Ising model on the simple cubic lattice, with J₁, J₂, J₃, J₆ and h

The infinite simple cubic lattice consists of the integer points (x, y, z), with metric R² = x² + y² + z². Each site has a spin σ = ±1, and H = Σ J σᵢσⱼ − Σ h σᵢ, counting each pair once, with couplings labelled by symmetry class.

class | R² | example | pairs per site
1 | 1 | (0,0,0) to (1,0,0) | 3
2 | 2 | (0,0,0) to (1,1,0) | 6
3 | 3 | (0,0,0) to (1,1,1) | 4
6 | 6 | (0,0,0) to (2,1,1) | 12

Bound the ground-state energy per site, E₀, for (J₁, J₂, J₃, J₆, h) = (−5, 3, 1, 1, 41), (−4, 1, −2, 1, 8), (10, −7, 10, 5, 94), (8, 3, 1, −1, 41) and (12, 2, 5, 3, 41).

With spatial averages M = ⟨σ⟩ and C = ⟨σᵢσⱼ⟩, the energy per site is E = 3J₁C₁ + 6J₂C₂ + 4J₃C₃ + 12J₆C₆ − hM. An inequality that holds in every state of a small cluster can be averaged over all the cluster's symmetry images. That makes it a linear constraint on these moments in any configuration, periodic or not. Below, a, b, c, … are the values on a cluster's sites, in order, and brackets give the classes of their pairs. Each step adds a constraint that the last optimum violates, and minimizes E again. The steps were picked from a wider search, with the final certificate known.

For (−5, 3, 1, 1, 41), E = −41M − 15C₁ + 18C₂ + 4C₃ + 12C₆. Term by term, E ≥ −90 at the moments (M, C₁, C₂, C₃, C₆) = (1, 1, −1, −1, −1).
On the pair a (0,0,0), b (1,1,0) [in class 2], L₁ = ⟨(1−a)(1−b)⟩ = 1 − 2M + C₂ ≥ 0. It was −2 at the last optimum; now linear programming gives E ≥ −54 at (1, 1, 1, −1, −1).
On (0,0,0), (2,1,1) [in class 6], L₂ = ⟨(1−a)(1−b)⟩ = 1 − 2M + C₆ ≥ 0. It was −2; now E ≥ −49 at (0, 1, −1, −1, −1).
On the right triangle a (0,0,0), b (1,0,0), c (0,1,0) [ab, ac in class 1; bc in 2], ⟨(b+c−a)²⟩ = 3 − 4C₁ + 2C₂ ≥ 1, as the sum is odd, so L₃ = 1 − 2C₁ + C₂ ≥ 0. It was −2; now E ≥ −34 at (0, 0, −1, −1, −1).
On (1,2,0), (0,0,1), (2,1,2) [all pairs in class 6], (a+b+c)² ≥ 1 gives L₄ = 1 + 3C₆ ≥ 0. It was −2; now E ≥ −98/3 at (1/3, 1/3, −1/3, −1, −1/3).
On (0,0,0), (1,1,1) [in class 3], L₅ = ⟨(1−a)(1−b)⟩ = 1 − 2M + C₃ ≥ 0. It was −2/3; now E ≥ −30 at (1/3, 1/3, −1/3, −1/3, −1/3).
On the tetrahedron a (0,0,0), b (1,0,0), c (0,1,0), d (0,0,1) [ab, ac, ad in 1; bc, bd, cd in 2], ⟨(b+c+d−a−1)²⟩ = 5 − 4M − 6C₁ + 6C₂ ≥ 1, so L₆ = 2 − 2M − 3C₁ + 3C₂ ≥ 0. It was −2/3; now E ≥ −80/3 at (1/3, 1/9, −1/3, −1/3, −1/3).
On the tetrahedron a (−1,−1,−1), b (1,0,0), c (0,1,0), d (0,0,1) [bc, bd, cd in 2; ab, ac, ad in 6], ⟨(a+b+c+d−1)²⟩ = 5 − 8M + 6C₂ + 6C₆ ≥ 1, so L₇ = 2 − 4M + 3C₂ + 3C₆ ≥ 0. It was −4/3; now E ≥ −51/2 at (1/2, 1/3, 0, 0, 0).
The certificate is E + 51/2 = (3/8)L₁ + (75/8)L₂ + 4L₅ + 5L₆ + (7/8)L₇, in which no term is negative. From above, a search of periodic cells suggests σ = −1 only at (0,0,0), with periods (1,0,0), (0,2,0), (0,0,2) (4-site cell). Per cell 4 of 12, 12 of 24, 8 of 16 and 24 of 48 pairs are antiparallel, which matches the optimum, so E₀ = −51/2.
Relative to the ordering energy (a uniformly random configuration’s energy minus this one’s), 51/2, the gap went 253%, 112%, 92%, 33%, 28%, 18%, 4.6%, 0, and dropping one constraint reopens it to 2.0% (L₁), 49% (L₂), 18% (L₅), 9.8% (L₆) or 4.6% (L₇). The simpler choice of σ = −1 only where z ≡ 0 mod 3 (3-site cell) has moments (1/3, 5/9, 1/9, −1/3, −1/3), so the certificate's nonzero term is L₁ = 4/9, and it lies (3/8)·(4/9) = 1/6 above the lower bound.

For (−4, 1, −2, 1, 8), E = −8M − 12C₁ + 6C₂ − 8C₃ + 12C₆. With L₁ to L₇, E ≥ −62/3 at (1/3, 1, 1, 1, −1/3).
On (0,0,0), (1,0,0), (2,1,1) [ab in 1; bc in 3; ac in 6], (a−b+c)² ≥ 1 gives L₈ = 1 − C₁ − C₃ + C₆ ≥ 0. It was −4/3; now E ≥ −122/9 at (1/3, 5/9, 1/9, 1/9, −1/3).
On the tetrahedron a (0,0,0), b (1,0,0), c (0,1,0), d (−1,−1,1) [ab, ac in 1; bc in 2; ad in 3; bd, cd in 6], ⟨(b+c+d−a−1)²⟩ = 5 − 4M − 4C₁ + 2C₂ − 2C₃ + 4C₆ ≥ 1, so L₉ = 2 − 2M − 2C₁ + C₂ − C₃ + 2C₆ ≥ 0. It was −4/9; now E ≥ −38/3 at (1/3, 1/9, −1/3, 1, 1/9).
On the regular tetrahedron a (0,0,0), b (1,1,0), c (1,0,1), d (0,1,1) [all pairs in class 2], ⟨(a+b+c+d−1)²⟩ = 5 − 8M + 12C₂ ≥ 1, so L₁₀ = 1 − 2M + 3C₂ ≥ 0. It was −2/3, but (0, 1/3, −1/3, 1/3, −1/3) still reaches −38/3.
On a (0,0,0), b (0,1,0), c (1,1,0), d (−1,0,1), e (0,0,1) [ab, ae, bc, de in 1; ac, ad, be in 2; bd, ce in 3; cd in 6], ⟨(a−b+c+d−e)²⟩ = 5 − 8C₁ + 6C₂ − 4C₃ + 2C₆ ≥ 1, so L₁₁ = 2 − 4C₁ + 3C₂ − 2C₃ + C₆ ≥ 0. It was −4/3; now E ≥ −12 at (1/2, 0, 0, 1, 0).
The certificate is E + 12 = (1/2)L₇ + 4L₈ + 3L₉ + (1/2)L₁₁. Take σ = −1 only at (0,0,0), with periods (1,1,1), (1,−1,1), (−1,1,1) (4-site cell). Per cell 6 of 12, 12 of 24, 0 of 16 and 24 of 48 pairs are antiparallel, which matches the optimum, so E₀ = −12.
Relative to the ordering energy, 12, the gap went 72%, 13%, 5.6%, 5.6%, 0, and dropping one constraint reopens it to 2.4% (L₇), 17% (L₈), 5.6% (L₉) or 5.6% (L₁₁). The simpler choice of σ = +1 everywhere has moments (1, 1, 1, 1, 1), so the certificate's nonzero term is L₇ = 4, and it lies (1/2)·4 = 2 above the lower bound.

For (10, −7, 10, 5, 94), E = −94M + 30C₁ − 42C₂ + 40C₃ + 60C₆. With L₁ to L₁₁, E ≥ −410/3 at (1/3, −1, 1, −1/3, −1/3).
On (0,0,0), (1,0,0) [in class 1], L₁₂ = ⟨(1−a)(1−b)⟩ = 1 − 2M + C₁ ≥ 0. It was −2/3; now E ≥ −132 at (0, −1, 1, −1, −1/3).
On (1,0,0), (2,1,0), (0,0,1) [ab, ac in 2; bc in 6], (b+c−a)² ≥ 1 gives L₁₃ = 1 − 2C₂ + C₆ ≥ 0. It was −4/3; now E ≥ −104 at (0, −1, 1/3, −1, −1/3).
On the sites of L₈, (a+b+c)² ≥ 1 gives L₁₄ = 1 + C₁ + C₃ + C₆ ≥ 0. It was −4/3; now E ≥ −266/3 at (1/3, −1/3, 1/3, −1/3, −1/3).
On the centred triangle a (0,1,−1), b (−1,−1,0), c (0,0,0), d (1,0,1) [ac, bc, cd in 2; ab, ad, bd in 6], ⟨(a+b−c+d−1)²⟩ = 5 − 4M − 6C₂ + 6C₆ ≥ 1, so L₁₅ = 2 − 2M − 3C₂ + 3C₆ ≥ 0. It was −2/3; now E ≥ −159/2 at (1/4, −1/2, 1/2, −1/2, 0).
On the parallelogram a (−1,0,0), b (0,0,0), c (0,1,1), d (1,1,1) [ab, cd in 1; bc in 2; ac, bd in 3; ad in 6], ⟨(a+b+c+d−1)²⟩ = 5 − 8M + 4C₁ + 2C₂ + 4C₃ + 2C₆ ≥ 1, so L₁₆ = 2 − 4M + 2C₁ + C₂ + 2C₃ + C₆ ≥ 0. It was −1/2; now E ≥ −510/7 at (1/7, −1/7, 3/7, −5/7, −1/7).
On a (0,0,−1), b (1,0,0), c (0,1,0), d (1,1,0), e (2,1,0), f (1,2,0), g (0,0,1), add these lines, whose means follow the arrows:
  b + c − 2(a + d + e + f + g) → −8M
  2(de + df) − (bd + cd) → 2C₁
  2ef − (ab + ac + be + bg + cf + cg) → −4C₂
  2(ad + dg) → 4C₃
  2(ae + af + eg + fg) → 8C₆
  2ag − (bf + ce) → 0, in a further class 4, with R² = 4
Over 2⁷ states the least sum is −6, so L₁₇ = 3 − 4M + C₁ − 2C₂ + 2C₃ + 4C₆ ≥ 0. It was −4/7; now E ≥ −214/3 at (1/3, −1/3, 5/9, −1/3, 1/9).
The certificate is E + 214/3 = (22/3)L₅ + 7L₁₂ + (44/3)L₁₃ + (20/3)L₁₆ + (29/3)L₁₇. Take σ = −1 only where 3x + 3y + 2z ≡ 0, 1 mod 6 (6-site cell). Per cell 12 of 18, 8 of 36, 16 of 24 and 32 of 72 pairs are antiparallel, which matches the optimum, so E₀ = −214/3.
Relative to the ordering energy, 214/3, the gap went 92%, 85%, 46%, 24%, 11%, 2.1%, 0, and dropping one constraint reopens it to 21% (L₅), 12% (L₁₃), 3.7% (L₁₆) or 2.1% (L₁₇). Dropping just L₁₂ costs nothing. For general couplings the multipliers are (4J₃ + h − 6J₁ − 4J₂ − 16J₆)/3 on L₅, (h − 8J₃)/2 on L₁₂, (6J₁ − 14J₂ + 8J₃ − 20J₆ − h)/3 on L₁₃, (6J₁ − 2J₂ + 8J₃ − 8J₆ − h)/3 on L₁₆ and (8J₂ + 32J₆ + h − 6J₁ − 8J₃)/6 on L₁₇. Varying h alone, the proof holds for 80 ≤ h ≤ 114.

For (8, 3, 1, −1, 41), E = −41M + 24C₁ + 18C₂ + 4C₃ − 12C₆. With L₁ to L₁₇, E ≥ −130/3 at (0, −1, −1/3, −1/3, 1).
On (2,1,0), (1,2,0), (0,0,1) [ab in 2; ac, bc in 6], (a+b−c)² ≥ 1 gives L₁₈ = 1 + C₂ − 2C₆ ≥ 0. It was −4/3; now E ≥ −34 at (0, −1, −1/3, 0, 1/3).
On the sites of L₃, (a+b+c)² ≥ 1 gives L₁₉ = 1 + 2C₁ + C₂ ≥ 0. It was −4/3; now E ≥ −212/7 at (2/7, −3/7, −1/7, −1/7, 3/7).
On the rectangle a (0,0,0), b (1,1,0), c (0,0,1), d (1,1,1) [ac, bd in 1; ab, cd in 2; ad, bc in 3], ⟨(a+b+c+d−1)²⟩ = 5 − 8M + 4C₁ + 4C₂ + 4C₃ ≥ 1, so L₂₀ = 1 − 2M + C₁ + C₂ + C₃ ≥ 0. It was −2/7; now E ≥ −204/7 at (2/7, −3/7, −1/7, 1/7, 3/7).
On a (−1,−1,−1), b (0,0,0), c (1,0,0), d (0,1,0), e (1,1,0), f (0,0,1), g (1,0,1), k (0,1,1), add:
  −a − 3b − 5(c + d + e + f + g + k) → −34M
  2(bc + bd + bf + ce + cg + de + dk + fg + fk) → 18C₁
  3(cd + cf + df) + be + bg + bk + eg + ek + gk → 15C₂
  2(ck + dg + ef) − 2ab → 4C₃
  −3(ac + ad + af) → −9C₆
Over 2⁸ states the least sum is −18, so L₂₁ = 18 − 34M + 18C₁ + 15C₂ + 4C₃ − 9C₆ ≥ 0. It was −34/7; now E ≥ −97/4 at (1/4, −1/2, 0, 1, 1/2).
On the sites of L₂₁, add:
  −2(e + g + k) − 3(b + c + d + f) → −18M
  3(bc + bd + bf) + ce + cg + de + dk + fg + fk → 15C₁
  3(cd + cf + df) + be + bg + bk → 12C₂
  ck + dg + ef − 3ab → 0, in class 3
  −3(ac + ad + af) → −9C₆
Over 2⁸ states the least sum is −12, so L₂₂ = 4 − 6M + 5C₁ + 4C₂ − 3C₆ ≥ 0. It was −3/2; now E ≥ −93/4 at (1/4, −1/2, 1/2, −1/2, 2/3).
The certificate is E + 93/4 = (11/8)L₅ + 2L₁₂ + (1/8)L₂₀ + (5/8)L₂₁ + (17/8)L₂₂. Take σ = −1 only at (0,0,0), (0,1,1), (0,0,2), with periods (2,0,0), (0,2,0), (1,1,2) (8-site cell). Per cell 18 of 24, 12 of 48, 24 of 32 and 16 of 96 pairs are antiparallel, which matches the optimum, so E₀ = −93/4.
Relative to the ordering energy, 93/4, the gap went 86%, 46%, 30%, 25%, 4.3%, 0, and dropping one constraint reopens it to 0.56% (L₅), 2.8% (L₁₂), 0.035% (L₂₀), 5.4% (L₂₁) or 4.3% (L₂₂). As C₂ = 1/2 − (5/4)L₅ − L₁₂ + (1/4)L₂₀ + (1/4)L₂₁ − (3/4)L₂₂, any configuration within ε of E₀ has 1/2 − (10/11)ε ≤ C₂ ≤ 1/2 + 2ε.

For (12, 2, 5, 3, 41), E = −41M + 36C₁ + 12C₂ + 20C₃ + 36C₆. With L₁ to L₂₂, E ≥ −571/15 at (1/5, −3/5, 1/5, 1/15, −1/3).
On the cube a (0,0,0), b (1,0,0), c (0,1,0), d (1,1,0), e (0,0,1), f (1,0,1), g (0,1,1), k (1,1,1) [ab, ac, ae, bd, bf, cd, cg, dk, ef, eg, fk, gk in 1; ad, af, ag, bc, be, bk, ce, ck, df, dg, ek, fg in 2; ak, bg, cf, de in 3], ⟨(a+b+c+d+e+f+g+k−1)²⟩ = 9 − 16M + 24C₁ + 24C₂ + 8C₃ ≥ 1, so L₂₃ = 1 − 2M + 3C₁ + 3C₂ + C₃ ≥ 0. It was −8/15; now E ≥ −465/14 at (1/14, −11/21, 2/7, −1/7, −1/3).
On a (1,0,−1), b (1,−1,0), c (0,0,0), d (1,0,0), e (2,0,0), f (0,1,1), g (2,1,1), add:
  −(c + e + f + g) − 2(a + b) − 4d → −12M
  4(ad + bd) + cd + de → 10C₁
  2ab − (cf + eg) → 0, in class 2
  3(df + dg) → 6C₃
  2(af + ag + bf + bg) + cg + ef → 10C₆
Over 2⁷ states the least sum is −10, so L₂₄ = 5 − 6M + 5C₁ + 3C₃ + 5C₆ ≥ 0. It was −1/7; now E ≥ −426/13 at (2/13, −17/39, 3/13, −1/13, −1/3).
On a (0,0,0), b (1,1,0), c (2,1,0), d (1,2,0), e (1,0,1), f (2,0,1), g (0,1,1), k (0,2,1), l (1,0,2), m (0,1,2), add:
  a − (b + c + d + e + f + g + k + l + m) → −8M
  bc + bd + ef + el + gk + gm → 6C₁
  be + bg + eg − (ab + ae + ag) → 0, in class 2
  bf + bk + ce + dg + em + gl → 6C₃
  2(ck + cl + df + dm + fm + kl) → 12C₆
  bl + bm + cg + de + ek + fg − (ac + ad + af + ak + al + am) → 0, in a further class 5, with R² = 5
Over 2¹⁰ states the least sum is −8, so L₂₅ = 4 − 4M + 3C₁ + 3C₃ + 6C₆ ≥ 0. It was −2/13; now E ≥ −129/4 at (1/4, −1/3, 1/6, 0, −1/3).
On a (0,0,−1), b (1,0,−1), c (0,1,−1), d (1,1,−1), e (−1,−1,0), f (2,−1,0), g (0,0,0), k (1,0,0), l (0,1,0), m (1,1,0), o (−1,2,0), p (2,2,0), r (0,0,1), s (1,0,1), t (0,1,1), u (1,1,1), add:
  −4(g + k + l + m) − 6(e + f + o + p) − 8(a + b + c + d + r + s + t + u) → −104M
  6(ab + ac + bd + cd + rs + rt + su + tu) + 3(ag + bk + cl + dm + gr + ks + lt + mu) + 2(gk + gl + km + lm) → 80C₁
  6(ad + bc + ru + st) + 2(gm + kl) − 2(eg + fk + lo + mp) → 20C₂
  2(ae + bf + co + dp + er + fs + ot + pu) + am + bl + ck + dg + gu + kt + ls + mr → 24C₃
  4(af + ao + be + bp + ce + cp + df + do + es + et + fr + fu + or + ou + ps + pt) → 64C₆
  2(ek + el + fg + fm + go + kp + lp + mo) − 2(as + at + br + bu + cr + cu + ds + dt) → 0, in class 5
Over 2¹⁶ states the least sum is −68, so L₂₆ = 17 − 26M + 20C₁ + 5C₂ + 6C₃ + 16C₆ ≥ 0. It was −2/3; now E ≥ −32 at (0, −2/3, 1/3, 0, −1/3).
The certificate is E + 32 = (5/6)L₁₅ + 4L₂₃ + (1/2)L₂₄ + (23/6)L₂₅ + (1/2)L₂₆. Take σ = −1 only where 2x + 2y + z ≡ 0, 1 mod 4 (4-site cell). Per cell 10 of 12, 8 of 24, 8 of 16 and 32 of 48 pairs are antiparallel, which matches the optimum, so E₀ = −32.
Relative to the ordering energy, 32, the gap went 19%, 3.8%, 2.4%, 0.78%, 0, and dropping one constraint reopens it to 10% (L₂₃), 0.31% (L₂₄), 2.3% (L₂₅) or 0.78% (L₂₆). Dropping just L₁₅ costs nothing. As C₁ = −2/3 + (71/18)L₁₅ + (59/12)L₂₃ − (1/3)L₂₄ − (5/36)L₂₅ − (7/12)L₂₆, any configuration within ε of E₀ has −2/3 − (7/6)ε ≤ C₁ ≤ −2/3 + (71/15)ε.

The searches whose results were kept took 3 s.